Boundary terms in a cluster bound for the ionic Hubbard model on a chain with four-rings, pentagons and four sites per cell at n = 3/4

Spin-½ electrons move on an infinite one-dimensional lattice with sites A, B, C and D in each cell. Each cell's bonds, with the far end's cell offset in brackets, are of five types:
  α: A–B
  β: A–C, B–D
  γ: C–D
  δ: A–D(1), C–B(1)
  ζ: D–C(1)
Coordination numbers are 3 for A and B, and 4 for C and D.

  H = −Σ_bonds t T_ij + Σ_sites [U d_i + ε n_i],

with T_ij = Σ_σ (c†_iσ c_jσ + h.c.), n_i = n_i↑ + n_i↓ and d_i = n_i↑ n_i↓. Here t = 1 and U = 2; ε = −1 on A and B; ε = 1 on C and D. There are n = 3/4 electrons per site, or 3 per cell, and e is the ground-state energy per site.

Take the cluster A0 A1 B1 C1 D1 C2, with sites numbered 1 to 6 in that order. Sites are named by position, so B1 is site B of cell 1. Which equalities between the means of equivalent operators raise its lower bound on e most, once the weights of H's own terms are optimized?

Bounds are rounded outwards (lower ones down, upper ones up). Gaps and percentages come from the printed numbers.

Averaging a ground state over the lattice's symmetries keeps its energy and gives equivalent terms equal means. The equivalent sites are A ~ B and C ~ D. So if a cluster operator h has the same total coefficient, for each type of term, as one cell of H − μ Σ n_i, then 4e − 3μ = ⟨h⟩, which is at least the lowest level λ of h over all sectors of particle number and Sᶻ. Each bound has its own best μ, and a cluster's means refer to a mixture of the lowest states of h with the right density. The cluster has the bonds α 23, β 24 35, γ 45, δ 15, ζ 56. Equal weights give
  h = −(T_23 + T_24 + T_35 + T_45 + T_56) − 2 T_15 + (4/3)(d_1 + d_2 + d_3 + d_4 + d_5 + d_6) − (2/3)(n_1 + n_2 + n_3) + (2/3)(n_4 + n_5 + n_6) − μ[(2/3)(n_1 + n_2 + n_3 + n_4 + n_5 + n_6)],
and e ≥ −1.8778 at μ ≈ 0.44. The largest sector has 400 states. Some of the means that should agree are (uncertified)
  d_1 0.248, d_2 0.248, d_3 0.164;
  n_1 1.069, n_2 1.082, n_3 0.971;
  d_4 0.029, d_5 0.134, d_6 0.002;
  n_4 0.455, n_5 0.798, n_6 0.126;
  T_24 1.094, T_35 0.511.
The optimized weights, at μ = −0.07, round to
  h = −T_23 − 0.52 T_24 − 1.48 T_35 − T_45 − 2 T_15 − T_56 + 1.49 d_1 + 1.17 d_2 + 1.34 d_3 − 0.01 d_4 + 3.87 d_5 + 0.14 d_6 − 0.47 n_1 − 0.63 n_2 − 0.76 n_3 + 0.05 n_4 + 2.16 n_5 − 0.07 n_6.
With 0, 1, 2, … electrons the lowest levels are about 0.00, −2.56, −4.81, −5.84, −6.563, −6.565, −6.541, −6.48, −6.28, −5.19, −3.73, 1.28, 8.56. The proved minimum gives e ≥ [−6.5647 − 0.07 × 3]/4 ≥ −1.6937. A separate certificate, not shown, has less rounded coefficients, and its own minimum over all particle numbers gives −1.6935.

Upper bounds come from trial states. Uncorrelated sites, filled at random so as to minimize just the on-site terms, have energy −0.25. A Hartree–Fock state in a doubled cell (local spins up to 0.16, hardly any net spin) gives e ≤ −1.2839. Matrix-product states of bond dimension 16, 40 and 100 give e ≤ −1.2485, −1.2856 and −1.3076. A gap is the distance from a lower bound to −1.3076, relative to the energy −0.25 + 1.3076 = 1.0576 gained over the uncorrelated sites.

If operators F and G are equivalent in the lattice, a multiple of F − G may be added to h, and the best one forces ⟨F⟩ = ⟨G⟩. We write S_i for the spin at i, X_ij = Σ_σ (c†_iσ c_jσ + h.c.) n_i,−σ, Y_ij = Σ_σ (c†_iσ c_jσ + h.c.)(n_i,−σ − n_j,−σ)² and S_ij = ½ c†_i σ c_j + h.c. (σ being the Pauli matrices). For the five types of operator whose means disagree most, among simple ones on up to three orbitals, imposing just the most violated relation gives
  T_14 − T_26, with mean 1.080: e ≥ −1.6597;
  Y_14 − Y_26, with mean 0.557: e ≥ −1.6704;
  X_14 − X_26, with mean 0.529: e ≥ −1.6691;
  T_34 − T_25, with mean 0.369: e ≥ −1.6845;
  n_2 T_34 − n_3 T_25, with mean 0.367: e ≥ −1.6846.
Each step below makes such trials and keeps the best, reoptimizing all coefficients. An arrow is a translation, and ~ another symmetry.
step | F | G | their sites | ⟨F⟩, ⟨G⟩ before | both after | lower bound | its rise as a share of the starting gap
1 | T_14 | T_26 | A0 C1 → A1 C2 | 0.529, −0.551 | −0.295 | −1.6597 | 8.8%
2 | X_34 | X_25 | B1 C1 ~ A1 D1 | 0.224, 0.040 | 0.098 | −1.6485 | 2.9%
3 | n_2 T_34 | n_3 T_25 | A1 B1 C1 ~ B1 A1 D1 | −0.003, −0.084 | −0.050 | −1.6474 | 0.3%
4 | X_43 | X_52 | C1 B1 ~ D1 A1 | 0.108, 0.056 | 0.059 | −1.6468 | 0.2%
5 | S_2·S_35 | S_3·S_24 | A1 B1 D1 ~ B1 A1 C1 | −0.073, −0.095 | −0.078 | −1.6465 | 0.1%
6 | X_14 | X_26 | A0 C1 → A1 C2 | −0.085, −0.110 | −0.103 | −1.6463 | 0.1%
7 | S_2·S_45 | S_3·S_45 | A1 C1 D1 ~ B1 C1 D1 | −0.027, −0.042 | −0.032 | −1.6462 | 0.03%

Optimizing the weights of H's terms imposes 9 relations and gives −1.6935. Whole families, with P_ij = c†_i↑ c†_i↓ c_j↓ c_j↑ + h.c. and R_kij = c†_k↑ c†_k↓ (c_i↓ c_j↑ + c_j↓ c_i↑) + h.c., add to that:
family | more relations | lower bound | share of that gap closed
+ T_ij | 2 | −1.6488 | 12%
+ X_ij | 10 | −1.6552 | 10%
+ Y_ij | 3 | −1.6615 | 8.3%
+ n_k T_ij | 6 | −1.6844 | 2.4%
+ d_k T_ij | 6 | −1.6846 | 2.3%
+ R_kij | 6 | −1.6861 | 1.9%
+ S_k·S_ij | 6 | −1.6862 | 1.9%
+ n_k S_i·S_j | 6 | −1.6883 | 1.3%
+ d_k S_i·S_j | 6 | −1.6896 | 1.0%
+ n_i n_j | 3 | −1.6911 | 0.6%
+ n_i d_j | 10 | −1.6911 | 0.6%
+ d_i d_j | 3 | −1.6919 | 0.4%
+ n_k n_i n_j | 2 | −1.6930 | 0.1%
+ S_i·S_j | 3 | −1.6931 | 0.1%
+ the families on up to two orbitals together | 37 | −1.6452 | 13%
+ the families on up to three orbitals together | 75 | −1.6450 | 13%
The first eight families' largest mismatches at the optimized weights are T_14 0.529 against T_26 −0.551; X_14 0.265 against X_26 −0.264; Y_14 0.279 against Y_26 −0.278; n_2 T_34 0.214 against n_3 T_25 −0.153; d_2 T_34 −0.023 against d_3 T_25 −0.097; R_324 0.162 against R_235 0.030; S_2·S_35 −0.038 against S_3·S_24 −0.175; n_4 S_2·S_3 −0.149 against n_5 S_2·S_3 −0.176.
The family P_ij, with three relations, gains next to nothing alone and has no row. The last row took 4 s from a warm start, and the seven chosen relations reach 98% of its gain over their starting point.

The gap 0.3374 of the best bound splits among the terms of H by the difference of their uncertified means:
term | coefficient per site | mean in the bound | in the best trial state | part of the gap
d_i on A and B | 1 | 0.18734 | 0.22013 | 0.033
n_i on A and B | −0.5 | 0.98502 | 1.07011 | −0.043
d_i on C and D | 1 | 0.04486 | 0.02838 | −0.016
n_i on C and D | 0.5 | 0.51498 | 0.42989 | −0.043
T_ij on α bonds | −0.25 | 1.58626 | 0.92153 | 0.166
T_ij on β bonds | −0.5 | 0.72229 | 0.79268 | −0.035
T_ij on γ bonds | −0.25 | 0.22654 | 0.28474 | −0.015
T_ij on δ bonds | −0.5 | 1.19024 | 0.89507 | 0.148
T_ij on ζ bonds | −0.25 | 0.93052 | 0.36243 | 0.142

Result: −1.6450 ≤ e ≤ −1.3076, a gap of 32%. The lower bound comes from adding the families on up to three orbitals together, by a separate certificate that is not shown. The best mean-field energy found, −1.2839, is too high by 0.0237 to 0.3611.